2 particles with the Coulomb repulsion 1/r in a periodic 2D cell

2 identical classical particles lie in a periodic cell of area 2, which is a 1 : 3 rectangle. They and their images interact by v(r) = 1/r, in a uniform neutralizing background. Enclose e₀, the least value of the energy per particle e.

Bounds, including those on the frustration, are rounded outwards (lower ones down, upper ones up). Gaps come from the printed bounds.

The edges are 0.816, 2.449, and the wave exp(2πik·x) with indices (n₁ n₂) has k² = q/6, where q = 9n₁² + n₂². Take Ewald's split v = s + w with s = erfc(√π r)/r, and let a hat denote the Fourier transform. Then e = b + ½ Σ s(r) + ½ Σ m ŵ(k). The first sum is over a particle's partners and images, averaged over particles, and the second over k ≠ 0, with m = |Σ exp(2πik·x)|²/4. The constant is b = [−ŝ(0) − w(0)]/2 = −2. Both sums are nonnegative, and a particle's own images give 0.04986, so e₀ ≥ −1.9502.

A Bravais lattice fits if its reciprocal basis has integer indices with determinant ±2. The best found are:
basis | q | first three r (partners) | ½ Σ s | ½ Σ m ŵ | e, at most
(0 2) (1 1) | 4, 10 | 0.816 (2), 1.291 (4), 1.633 (2) | 0.051757458 | 0.051757458 | −1.896485084
(0 2) (1 0) | 4, 9 | 0.816 (2), 1.225 (2), 1.472 (4) | 0.051917 | 0.051917 | −1.896166
(0 1) (2 0) | 1, 36 | 0.408 (2), 0.816 (2), 1.225 (2) | 0.802 | 0.802 | −0.39
None of 303 numerical descents beats the first.

Following Delsarte and Yudin, move a function g(x) = Σ g_k cos(2πk·x)/2 from the first sum to the second. Both stay nonnegative if g lies below s summed over images and g_k ≥ −ŵ(k), and the bound rises by [g₀ − g(0)]/2. Linear programs find g, and Taylor bounds on boxes prove the inequality. Gaps are relative to the 0.104 between b and the upper bound. Unused waves have g_k = 0, so their ½ Σ m ŵ is dropped, which is listed for the best trial on the same scale. The relaxed (dual) optimum can give an unused wave an impossible m ≤ −0.002, and the first with k² < 5.5 is named.
q up to | waves | lower bound | gap | dropped | violated | seconds
1 | 2 | −1.9483 | 50% | 50% | – | 0.04
4 | 4 | −1.89841 | 1.9% | 1.8% | – | 0.03 (second of two passes)
13 | 16 | −1.8965275 | 0.041% | under 0.1% | – | 0.04 (second of two passes)
18 | 22 | −1.896485102 | 1.7×10⁻⁵% | under 0.1% | – | 0.04 (second of two passes)
So −1.896485102 ≤ e₀ ≤ −1.896485084. The smallest gaps also reflect the solver's tolerance, which tightens from row to row.

The waves of the best certificate, with m averaged over those related by symmetry (uncertified; 0 means zero within the solvers' tolerance):
indices | number | q | k | ŵ | ŵ + g_k | m, relaxed | m, trial
(0 1) | 2 | 1 | 0.408 | 0.750 | 0.0035 | 0 | 0
(0 2) | 2 | 4 | 0.816 | 0.0498 | 0 | 1 | 1
(0 3) | 2 | 9 | 1.225 | 0.00175 | 0.0024 | 0 | 0
(1 0) | 2 | 9 | 1.225 | 0.00175 | 3.4×10⁻⁵ | 0 | 0
(1 1) | 4 | 10 | 1.291 | 0.000939 | 0 | 1 | 1
(1 2) | 4 | 13 | 1.472 | 0.000153 | 1.7×10⁻⁵ | 0 | 0
(0 4) | 2 | 16 | 1.633 | 2.60×10⁻⁵ | 0 | 1 | 1
(1 3) | 4 | 18 | 1.732 | 8.17×10⁻⁶ | 0 | 1 | 1

The infinite triangular crystal has e = −1.960515789. This cell provably frustrates it, by between 0.0640 and 0.0641 per particle.